Concavity between exact solutions for a cosh-type well in two-dimensional hyperbolic space

(a) A particle in two-dimensional hyperbolic space of curvature −1 has H = −∇² + V with V = (1/4) cosh⁴r − (17/4) cosh²r (ħ²/2m = 1), where r is the distance from a fixed point. E₀ is its lowest energy. Enclose E₀ using nearby potentials whose lowest states are known in closed form.
(b) As in (a), with V = cosh⁴r − 9 cosh²r.
(c) As in (a), with V = 9 cosh⁴r − 33 cosh²r.

Bounds, including those on roots, are rounded outwards (lower ones down, upper ones up). Gaps and percentages come from the rounded numbers as printed.

(a) The ground state has no node, so work among radial states. Here ∇²ψ = ψ″ + ψ′ coth r, with weight sinh r. Put y = sech²r ∈ (0, 1], so that y′ = −2y tanh r, tanh²r = 1 − y and V = 1/(4y²) − 17/(4y).

Let λ be the coefficient of 1/y in V, here −17/4. The lowest level E(λ) is a minimum of linear functions, so it is concave. With φ = e^(−(1/4)cosh²r) cosh r,
  Hφ = [(λ + 11/4)/y − 7/2]φ
  H((1/y)φ) = [(λ + 19/4)/y² − 31/(2y) + 6]φ
  H((1/y²)φ) = [(λ + 27/4)/y³ − 71/(2y²) + 20/y]φ
At λ = −2N − 11/4, H keeps polynomials of degree N in 1/y, times φ. The N + 1 eigenfunctions so found have at most N nodes, so they are the lowest.

N = 0, λ = −11/4: E = −7/2.

N = 1, λ = −19/4: the matrix [[−7/2, 6], [−2, −31/2]] has the characteristic polynomial E² + 19E + 265/4, with lowest root −19/2 − 2√6, between −14.399 and −14.3989.

N = 2, λ = −27/4: the matrix [[−7/2, 6, 0], [−4, −31/2, 20], [0, −2, −71/2]] has the characteristic polynomial (2E + 31)(4E² + 156E + 753)/8, with lowest root −39/2 − 8√3, between −33.3565 and −33.3564.

The chord from N = 0 to 1 lies under the curve, so E₀ ≥ (1/4)(−3.5) + (3/4)(−14.399) ≥ −11.6743. The chord from N = 2 to 1, continued, lies over it: E₀ ≤ (5/4)(−14.3989) − (1/4)(−33.3565) ≤ −9.6595.

So −11.6743 ≤ E₀ ≤ −9.6595, a gap of 28% of the zero-point energy (7.14). Numerically (uncertified) E₀ ≈ −10.92559. On the same scale the lower bound misses it by 10%, and the upper by 18%.

(b) Put y = sech²r ∈ (0, 1], so that y′ = −2y tanh r, tanh²r = 1 − y and V = 1/y² − 9/y.

Let λ be the coefficient of 1/y in V, here −9. With φ = e^(−(1/2)cosh²r) cosh r,
  Hφ = [(λ + 6)/y − 5]φ
  H((1/y)φ) = [(λ + 10)/y² − 19/y + 6]φ
  H((1/y²)φ) = [(λ + 14)/y³ − 41/y² + 20/y]φ
At λ = −4N − 6, H keeps polynomials of degree N in 1/y, times φ.

N = 0, λ = −6: E = −5.

N = 1, λ = −10: the matrix [[−5, 6], [−4, −19]] has the characteristic polynomial (E + 7)(E + 17), with lowest root −17.

N = 2, λ = −14: the matrix [[−5, 6, 0], [−8, −19, 20], [0, −4, −41]] has the characteristic polynomial E³ + 65E² + 1207E + 6263, with lowest root between −36.8716 and −36.8715.

The chord from N = 0 to 1 lies under the curve, so E₀ ≥ (1/4)(−5) + (3/4)(−17) ≥ −14. The chord from N = 2 to 1, continued, lies over it: E₀ ≤ (5/4)(−17) − (1/4)(−36.8716) ≤ −12.0321.

So −14.0000 ≤ E₀ ≤ −12.0321, a gap of 28% of the zero-point energy (6.94). Numerically (uncertified) E₀ ≈ −13.31379. On the same scale the lower bound misses it by 9.9%, and the upper by 18%.

(c) Put y = sech²r ∈ (0, 1], so that y′ = −2y tanh r, tanh²r = 1 − y and V = 9/y² − 33/y.

Let λ be the coefficient of 1/y in V, here −33. With φ = e^(−(3/2)cosh²r) cosh r,
  Hφ = [(λ + 24)/y − 11]φ
  H((1/y)φ) = [(λ + 36)/y² − 33/y + 6]φ
  H((1/y²)φ) = [(λ + 48)/y³ − 63/y² + 20/y]φ
At λ = −12N − 24, H keeps polynomials of degree N in 1/y, times φ.

N = 0, λ = −24: E = −11.

N = 1, λ = −36: the matrix [[−11, 6], [−12, −33]] has the characteristic polynomial (E + 15)(E + 29), with lowest root −29.

N = 2, λ = −48: the matrix [[−11, 6, 0], [−24, −33, 20], [0, −12, −63]] has the characteristic polynomial E³ + 107E² + 3519E + 34581, with lowest root between −52.5882 and −52.5881.

The chord from N = 0 to 1 lies under the curve, so E₀ ≥ (1/4)(−11) + (3/4)(−29) ≥ −24.5. The chord from N = 2 to 1, continued, lies over it: E₀ ≤ (5/4)(−29) − (1/4)(−52.5882) ≤ −23.1029.

A trial state does better. Take ψ = (1 − 3y/4)φ with φ = (sech r)^(11/2), so that ψ′/φ = (45y/8 − 11/2) tanh r. Averaging over the normalized φ², ⟨yⁿ⁺¹⟩/⟨yⁿ⟩ = (n + 5)/(n + 6), so ⟨1/y²⟩ = 5/3, ⟨1/y⟩ = 5/4, ⟨y⟩ = 5/6, ⟨y²⟩ = 5/7 and ⟨y³⟩ = 5/8. Then
  norm = ⟨1 − 3y/2 + 9y²/16⟩ = 1 − 5/4 + 45/112 = 17/112
  kinetic = ⟨121/4 − 737y/8 + 5985y²/64 − 2025y³/64⟩ = 121/4 − 3685/48 + 4275/64 − 10125/512 = 769/1536
  potential = ⟨9/y² − 93/(2y) + 873/16 − 297y/16⟩ = 15 − 465/8 + 873/16 − 495/32 = −129/32
and E₀ ≤ (769/1536 − 129/32)/(17/112) = −2233/96 < −23.2604.

So −24.5000 ≤ E₀ ≤ −23.2604, a gap of 20% of the zero-point energy (6.12). Numerically (uncertified) E₀ ≈ −24.13336. On the same scale the lower bound misses it by 6.0%, and the upper bounds −23.1029 and −23.2604 by 17% and 14%.